Band bottom of a simple cubic array of antidots with space group Pm3̄m

A particle in the infinite continuum has H = −∇²/(4π²) + V. The cell is spanned by perpendicular vectors of length 1. With centres in fractional coordinates, V = 0.8 in a ball of radius 0.32 centred at (0, 0, 0); V = 0.8 in a ball of radius 0.24 centred at (1/2, 1/2, 1/2); and V = 0 elsewhere. Bound its least energy E₀.

Bounds are rounded outwards (lower ones down, upper ones up), and each term in a sum's upper bound is rounded up. Percentage widths come from the printed numbers.

The balls fill f = (4π/3)×0.32³ ≈ 0.13726 and (4π/3)×0.24³ ≈ 0.057906 of the cell. So ⟨V⟩ ≈ 0.15613, its variance is σ² ≈ 0.1005, and 0 ≤ E₀ ≤ 0.1562. Wave vectors are listed in the reciprocal basis, so exp(2πi G·r) is periodic for integers G = (h, j, l), and |G|² = h² + j² + l². The ground state is periodic, and every wave but the constant has kinetic energy t = |G|² ≥ 1. Temple's bound is ⟨V⟩ − σ²/(1 − ⟨V⟩) ≥ 0.037. Capping all those t at 1 lowers H to 1 + V minus the projector on the constant. So E is a lower bound if 1 + V − E is positive, with harmonic mean at least 1. At E = 0.0913 that mean is 1/(0.13726/1.7087 + 0.057906/1.7087 + 0.804834/0.9087) ≈ 1.00008.

The Fourier coefficients are V(G) = Σ V f F S, where F = 3(sin x − x cos x)/x³ at x = 2π|G| × radius, and S is the mean of exp(−2πi G·r) over the centres. Let w sum |V(G)|² over a set of equivalent G, so that by Parseval the w total σ². Off the constant, H ≥ t, so by the Schur complement any E below 1 with Σ w/(t − E) ≤ ⟨V⟩ − E is a lower bound. Try E = 0.1112, with F and w calculated from unrounded values:

G | count | t | x | F | S | w | w/(t − 0.1112) ≤
(1, 0, 0) | 6 | 1 | 2.01, 1.51 | 0.650, 0.790 | 1, −1 | 0.007248 | 0.00816
(1, 1, 0) | 12 | 2 | 2.84, 2.13 | 0.393, 0.613 | 1, 1 | 0.06145 | 0.03254
(1, 1, 1) | 8 | 3 | 3.48, 2.61 | 0.209, 0.465 | 1, −1 | 1.73×10⁻⁵ | 0.00001
(2, 0, 0) | 6 | 4 | 4.02, 3.02 | 0.083, 0.341 | 1, 1 | 0.00371 | 0.00096
(2, 1, 0) | 24 | 5 | 4.50, 3.37 | −0.0004, 0.239 | 1, −1 | 0.00296 | 0.00061
(2, 1, 1) | 24 | 6 | 4.92, 3.69 | −0.051, 0.156 | 1, 1 | 6.65×10⁻⁵ | 0.00002
(2, 2, 0) | 12 | 8 | 5.69, 4.27 | −0.086, 0.036 | 1, 1 | 0.000720 | 0.00010
(3, 0, 0) | 6 | 9 | 6.03, 4.52 | −0.083, −0.004 | 1, −1 | 0.000480 | 0.00006
(2, 2, 1) | 24 | 9 | 6.03, 4.52 | −0.083, −0.004 | 1, −1 | 0.00192 | 0.00022

The remaining 0.02193, or 22% of σ², has t ≥ 10 and adds at most 0.00222. The total, 0.04490, is under ⟨V⟩ − E ≥ 0.04493, so E₀ ≥ 0.1112, which beats 0.0913.

Now keep all waves below t = Λ, and write [g] for a function's matrix in them. Schur's bound subtracts ([V²] − [V]²)/(Λ − E) from [V]. Capping the kinetic energy at Λ replaces [V] by [1/(Λ + V − E)]⁻¹ − Λ + E, since a positive g is at least [1/g]⁻¹. Either way, E is a lower bound if t plus that matrix has no eigenvalue below E.

waves | Λ | Ritz (upper) | Schur | capped | width/(⟨V⟩ − E₀) | time
1 | 1 | 0.157 | 0.050 | 0.091 | 203% | 5 ms
19 | 3 | 0.1257 | 0.1165 | 0.1177 | 25% | 11 ms
57 | 6 | 0.1245 | 0.1209 | 0.1212 | 10% | 15 ms
147 | 11 | 0.1241 | 0.1225 | 0.1225 | 4.9% | 46 ms
389 | 21 | 0.12376 | 0.12318 | 0.12319 | 1.8% | 0.3 s
1021 | 40 | 0.12364 | 0.12341 | 0.12341 | 0.71% | 3.4 s

So 0.12341 ≤ E₀ ≤ 0.12364. The table's percentages take ⟨V⟩ − E₀ as 0.03249. From 147 waves on, the width falls about as Λ^−1.5. The Ritz state has kinetic energy 0.026, and 7.9% and 4.3% of its weight in the two sets of balls, which fill 14% and 5.8%.

Second-order perturbation theory has Σw/t ≈ 0.00725 + 0.03073 + 0.00001 + 0.00093 + 0.00059 + 0.00001 + 0.00009 + 0.00005 + 0.00021, plus at most 0.00220. Its energy, in [0.1140, 0.1163], is provably too low.

At other strengths:

V scaled by | ⟨V⟩ | capped, one wave | E₀ from 389 waves
−1 | −0.1561 | −0.3076 | [−0.20903, −0.20816]
0.25 | 0.0390 | 0.0334 | [0.03660, 0.03666]
1 | 0.1561 | 0.0913 | [0.12319, 0.12376]
4 | 0.6245 | 0.1543 | [0.3014, 0.3068]